Three-index conditions on a few orbitals: BBr₂, (9e, 8o)

The model geometry is C2v, with these bond lengths in Å: each B–Br 1.88. Angle: Br1–B–Br2 126°. H is the Coulomb Hamiltonian of 9 electrons in the 8 natural orbitals of a ²A₁ CASSCF/def2-SVP solution, with 33 inner orbitals (12 a₁, 5 a₂, 4 b₁, 12 b₂) kept full. This finite model is defined by its integrals in double precision, and its lower bounds say nothing about the continuum.

Orbitals (C2v labels; main atomic weights):
1 (a₁): in-plane π(B–Br); Br 4p 89%, B 2p 9%
2 (b₁): π(B–Br); Br 4p 83%, B 2p 17%
3 (b₂): σ(B–Br); Br 4p 69%, B 2p 29%
4 (a₁): σ(B–Br); Br 4p 63%, B 2s 30%
5 (a₁): on B; B 2p 56%, B 2s 32%
6 (a₁): σ*(B–Br); Br 4p 33%, B 2s 28%, B 2p 24%, non-valence 11%
7 (b₁): π*(B–Br); B 2p 77%, Br 4p 17%
8 (b₂): σ*(B–Br); B 2p 48%, Br 4p 28%, non-valence 18%

The determinant Φ with occupations |22221000⟩ and unpaired spins up lies at −5168.8718 hartree. E is H's lowest doublet eigenvalue, in millihartree (mEh) from there, and −E will be called the correlation energy. On which orbitals must T1 and T2′ be imposed to mend the DQG lower bound?

Energy bounds are rounded outwards (lower ones down, upper ones up). The gaps and percentages that follow come from the printed numbers.

⟨H⟩ is linear in the one- and two-electron density matrices (the moments), so its minimum under conditions that every state obeys is a lower bound, here certified in interval arithmetic. The minimizing moments are called the optimum. With annihilators a, occupations n = a†a and their total N, ⟨B†B⟩ ≥ 0 for any linear combination B of monomials aa (D), a†a† (Q) or a†a (G). For aaa (T1) or a†aa (T2), the three-electron terms cancel in ⟨B†B + BB†⟩ ≥ 0. T2′ is ⟨B†B + CC†⟩ ≥ 0, where C is of type a†aa and B adds single annihilators to it. With S_z = S = 1/2, the sum rules are ⟨X(N↑ − 5)⟩ = ⟨X(N↓ − 4)⟩ = ⟨XS₊⟩ = 0 for X = 1 or a†a.

Full CI (616 ²A₁ functions) gives a state Ψ with the leading weights |22221000⟩ 0.963, |22111101⟩ 0.0063, |21121011⟩ 0.0042, |21211110⟩ 0.0042, |22201200⟩ 0.0030, |22021002⟩ 0.0027 and occupations 1.996, 1.982, 1.977, 1.975, 1.001, 0.025, 0.023, 0.021. Ψ proves E ≤ −46.3738 and is numerically exact, so a lower bound's gap to that is its own slack. DQG gives E ≥ −51.98 in 0.8 s, a gap of 5.6062 mEh, or 12% of the correlation energy.

Restricted to k orbitals, T1 and T2′ are matrices with one row for each operator, or C(2k,3) + 2k C(2k,2) + 2k rows. The DQG optimum, with (uncertified) occupations 1.993, 1.977, 1.974, 1.972, 0.999, 0.029, 0.032, 0.024, violates them by over 10⁻⁵ on 1 of the 28 pairs, 22 of the 56 triples and 56 of the 70 quadruples of orbitals. An eigenvalue is the least value of a condition's mean square over B with coefficients of norm 1. Each line below adds the conditions on one of the most violated sets to DQG, or on all sets of a size at once, as separate matrices.
orbitals | rows | lowest eigenvalue | E ≥ | DQG gap closed
{2,7} | 32 | −0.00008 | −51.98 | 0%
{4,5,6} | 116 | −0.0027 | −51.79 | 3.4%
{2,5,7} | 116 | −0.0023 | −51.92 | 1.1%
{2,4,7} | 116 | −0.0018 | −51.94 | 0.7%
{1,4,5,6} | 288 | −0.0041 | −51.39 | 11%
{2,4,5,7} | 288 | −0.0037 | −51.62 | 6.4%
{4,5,6,8} | 288 | −0.0030 | −51.72 | 4.6%
{2,4,6,7} | 288 | −0.0029 | −51.73 | 4.5%
all pairs | 896 | – | −51.98 | 0%
all triples | 6496 | – | −51.69 | 5.2%

Now grow the best of those quadruples, 1 [in-plane π(B–Br)], 4 [σ(B–Br)], 5 [on B] and 6 [σ*(B–Br)], by adding each time the orbital that exposes the lowest eigenvalue. The DQG optimum violates T1 on the set. Take B₁ = a₆↓a₅↑a₁↓, B₂ = a₆↓a₄↑a₁↓ and B₃ = a₅↓a₄↑a₁↓ (braces are anticommutators).
rounded mean of | Ψ | DQG
{B₁†, B₁} = n₁↓n₅↑n₆↓ + (1−n₁↓)(1−n₅↑)(1−n₆↓) = 1 − n₁↓ − n₅↑ − n₆↓ + n₁↓n₅↑ + n₁↓n₆↓ + n₅↑n₆↓ | 0.01057 | 0.00934
{B₂†, B₂} = n₁↓n₄↑n₆↓ + (1−n₁↓)(1−n₄↑)(1−n₆↓) | 0.00719 | 0.00548
{B₃†, B₃} = n₁↓n₄↑n₅↓ + (1−n₁↓)(1−n₄↑)(1−n₅↓) | 0.00266 | 0.00351
{B₁†, B₂} = [n₁↓n₆↓ − (1−n₁↓)(1−n₆↓)]a†₅↑a₄↑ = −(1 − n₁↓ − n₆↓)a†₅↑a₄↑ | −0.00157 | −0.00292
{B₁†, B₃} = [n₁↓ + (1−n₁↓)]a†₅↑a†₆↓a₅↓a₄↑ = a†₅↑a†₆↓a₅↓a₄↑ | −0.00042 | −0.00084
{B₂†, B₃} = [n₁↓n₄↑ − (1−n₁↓)(1−n₄↑)]a†₆↓a₅↓ = −(1 − n₁↓ − n₄↑)a†₆↓a₅↓ | −0.00302 | −0.00431
For B = B₁ + 2B₂ + 2B₃, the last column gives ⟨B†B + BB†⟩ = 0.00934 + 4×0.00548 + 4×0.00351 − 4×0.00292 − 4×0.00084 − 8×0.00431 = −0.00422, against 0.01785 in Ψ.
The DQG optimum violates T2′ on the set. Take B₁ = a†₅↑a₆↓a₄↓ and B₂ = a†₄↑a₆↓a₄↓.
rounded mean of | Ψ | DQG
{B₁†, B₁} = n₄↓(1−n₅↑)n₆↓ + (1−n₄↓)n₅↑(1−n₆↓) = n₅↑ − n₄↓n₅↑ + n₄↓n₆↓ − n₅↑n₆↓ | 0.0045 | 0.0026
{B₂†, B₂} = (1−n₄↑)n₄↓n₆↓ + n₄↑(1−n₄↓)(1−n₆↓) | 0.0043 | 0.0003
{B₁†, B₂} = −[n₄↓n₆↓ − (1−n₄↓)(1−n₆↓)]a†₄↑a₅↑ = (1 − n₄↓ − n₆↓)a†₄↑a₅↑ | 0.0018 | 0.0028
In the last column the cross term's size exceeds the Cauchy–Schwarz limit √(0.0026×0.0003) = 0.0009. For B = B₁ − B₂, ⟨B†B + BB†⟩ = 0.0026 + 0.0003 − 2×0.0028 = −0.0027, against 0.0052 in Ψ. With 288 rows on {1,4,5,6} (1.2 s), E ≥ −51.39: 11% of the DQG gap is closed.

Adding orbital 2, 3, 7 or 8 would expose an eigenvalue of −0.0015, −0.0018, −0.0023 or −0.0018, so 7 [π*(B–Br)] is next. The previous optimum violates T1 on the enlarged set. Take B₁ = a₅↑a₄↓a₄↑, B₂ = a₇↓a₇↑a₄↑ and B₃ = a₆↓a₆↑a₄↑.
rounded mean of | Ψ | optimum
{B₁†, B₁} = n₄↑n₄↓n₅↑ + (1−n₄↑)(1−n₄↓)(1−n₅↑) = 1 − n₄↑ − n₄↓ − n₅↑ + n₄↑n₄↓ + n₄↑n₅↑ + n₄↓n₅↑ | 0.97752 | 0.97888
{B₂†, B₂} = n₄↑n₇↑n₇↓ + (1−n₄↑)(1−n₇↑)(1−n₇↓) | 0.01131 | 0.00936
{B₃†, B₃} = n₄↑n₆↑n₆↓ + (1−n₄↑)(1−n₆↑)(1−n₆↓) | 0.00475 | 0.00411
{B₁†, B₂} = [n₄↑ + (1−n₄↑)]a†₄↓a†₅↑a₇↓a₇↑ = a†₄↓a†₅↑a₇↓a₇↑ | −0.03282 | −0.04010
{B₁†, B₃} = [n₄↑ + (1−n₄↑)]a†₄↓a†₅↑a₆↓a₆↑ = a†₄↓a†₅↑a₆↓a₆↑ | 0.02399 | 0.03646
{B₂†, B₃} = [n₄↑ + (1−n₄↑)]a†₇↑a†₇↓a₆↓a₆↑ = a†₇↑a†₇↓a₆↓a₆↑ | 0.00209 | 0.00335
For B = B₁ + 9B₂ − 14B₃, the last column gives ⟨B†B + BB†⟩ = 0.97888 + 81×0.00936 + 196×0.00411 − 18×0.04010 − 28×0.03646 − 252×0.00335 = −0.04428, against 1.03547 in Ψ. With 580 rows on {1,4,5,6,7} (1.0 s), E ≥ −51.14: 15% of the DQG gap is closed.

Adding orbital 2, 3 or 8 would expose an eigenvalue of −0.0052, −0.0034 or −0.0017, so 2 [π(B–Br)] is next. The previous optimum violates T1 on the enlarged set. For B = a₇↓a₄↑a₂↓, {B†, B} = n₂↓n₄↑n₇↓ + (1−n₂↓)(1−n₄↑)(1−n₇↓) = 1 − n₂↓ − n₄↑ − n₇↓ + n₂↓n₄↑ + n₂↓n₇↓ + n₄↑n₇↓ has the mean 0.0017 in Ψ, but −0.0011 in that optimum.
The previous optimum violates T2′ on the enlarged set. Take B₁ = a†₅↑a₇↓a₅↓ and B₂ = a†₇↑a₇↓a₂↓.
rounded mean of | Ψ | optimum
{B₁†, B₁} = (1−n₅↑)n₅↓n₇↓ + n₅↑(1−n₅↓)(1−n₇↓) = n₅↑ − n₅↑n₅↓ − n₅↑n₇↓ + n₅↓n₇↓ | 0.9833 | 0.9819
{B₂†, B₂} = n₂↓(1−n₇↑)n₇↓ + (1−n₂↓)n₇↑(1−n₇↓) | 0.0014 | −0.0004
{B₁†, B₂} = −[n₇↓ + (1−n₇↓)]a†₅↓a†₇↑a₅↑a₂↓ = −a†₅↓a†₇↑a₅↑a₂↓ | 0.0321 | 0.0436
The last column's −0.0004 for B₂ is already impossible, and the cross term makes it worse. For B = B₁ − 14B₂, ⟨B†B + BB†⟩ = 0.9819 − 196×0.0004 − 28×0.0436 = −0.3173, against 0.3589 in Ψ. With 1,024 rows on {1,2,4,5,6,7} (2.3 s), E ≥ −49.84: 38% of the DQG gap is closed.

Adding orbital 3 or 8 would expose an eigenvalue of −0.0036 or −0.0020, so 3 [σ(B–Br)] is next. The previous optimum violates T1 on the enlarged set. Take B₁ = a₆↑a₃↑a₁↑, B₂ = a₆↑a₅↑a₃↑ and B₃ = a₆↑a₄↑a₃↑.
rounded mean of | Ψ | optimum
{B₁†, B₁} = n₁↑n₃↑n₆↑ + (1−n₁↑)(1−n₃↑)(1−n₆↑) = 1 − n₁↑ − n₃↑ − n₆↑ + n₁↑n₃↑ + n₁↑n₆↑ + n₃↑n₆↑ | 0.00926 | 0.00851
{B₂†, B₂} = n₃↑n₅↑n₆↑ + (1−n₃↑)(1−n₅↑)(1−n₆↑) | 0.00813 | 0.00750
{B₃†, B₃} = n₃↑n₄↑n₆↑ + (1−n₃↑)(1−n₄↑)(1−n₆↑) | 0.00218 | 0.00272
{B₁†, B₂} = −[n₃↑n₆↑ − (1−n₃↑)(1−n₆↑)]a†₁↑a₅↑ = (1 − n₃↑ − n₆↑)a†₁↑a₅↑ | 0.00062 | 0.00044
{B₁†, B₃} = −[n₃↑n₆↑ − (1−n₃↑)(1−n₆↑)]a†₁↑a₄↑ = (1 − n₃↑ − n₆↑)a†₁↑a₄↑ | 0.00137 | 0.00190
{B₂†, B₃} = [n₃↑n₆↑ − (1−n₃↑)(1−n₆↑)]a†₅↑a₄↑ = −(1 − n₃↑ − n₆↑)a†₅↑a₄↑ | −0.00325 | −0.00470
For B = B₁ − 2B₂ − 3B₃, the last column gives ⟨B†B + BB†⟩ = 0.00851 + 4×0.00750 + 9×0.00272 − 4×0.00044 − 6×0.00190 − 12×0.00470 = −0.00657, against 0.01170 in Ψ.
The previous optimum violates T2′ on the enlarged set. Take B₁ = a†₄↓a₇↑a₃↓, B₂ = a†₃↑a₇↑a₄↑ and B₃ = a†₃↑a₇↑a₅↑.
rounded mean of | Ψ | optimum
{B₁†, B₁} = n₃↓(1−n₄↓)n₇↑ + (1−n₃↓)n₄↓(1−n₇↑) = n₄↓ − n₃↓n₄↓ + n₃↓n₇↑ − n₄↓n₇↑ | 0.01398 | 0.01216
{B₂†, B₂} = (1−n₃↑)n₄↑n₇↑ + n₃↑(1−n₄↑)(1−n₇↑) | 0.00974 | 0.00816
{B₃†, B₃} = (1−n₃↑)n₅↑n₇↑ + n₃↑(1−n₅↑)(1−n₇↑) | 0.00285 | 0.00313
{B₁†, B₂} = [n₇↑ + (1−n₇↑)]a†₃↑a†₃↓a₄↓a₄↑ = a†₃↑a†₃↓a₄↓a₄↑ | 0.00389 | 0.00446
{B₁†, B₃} = −[n₇↑ + (1−n₇↑)]a†₃↑a†₃↓a₅↑a₄↓ = −a†₃↑a†₃↓a₅↑a₄↓ | 0.00058 | −0.00067
{B₂†, B₃} = [(1−n₃↑)n₇↑ − n₃↑(1−n₇↑)]a†₄↑a₅↑ = −(n₃↑ − n₇↑)a†₄↑a₅↑ | 0.00318 | 0.00477
For B = B₁ − 2B₂ + 3B₃, the last column gives ⟨B†B + BB†⟩ = 0.01216 + 4×0.00816 + 9×0.00313 − 4×0.00446 − 6×0.00067 − 12×0.00477 = −0.00613, against 0.02835 in Ψ. With 1,652 rows on {1,2,3,4,5,6,7} (3.3 s), E ≥ −49.11: 51% of the DQG gap is closed.

Orbital 8 [σ*(B–Br)] comes last. With 2,496 rows on {1,2,3,4,5,6,7,8} (7.4 s), E ≥ −46.5345: 97% of the DQG gap is closed, and 0.1607 mEh (0.35% of the correlation energy) is left.

So 7 of the 8 orbitals, with 66% of the rows, bring 53% of what all 8 gain.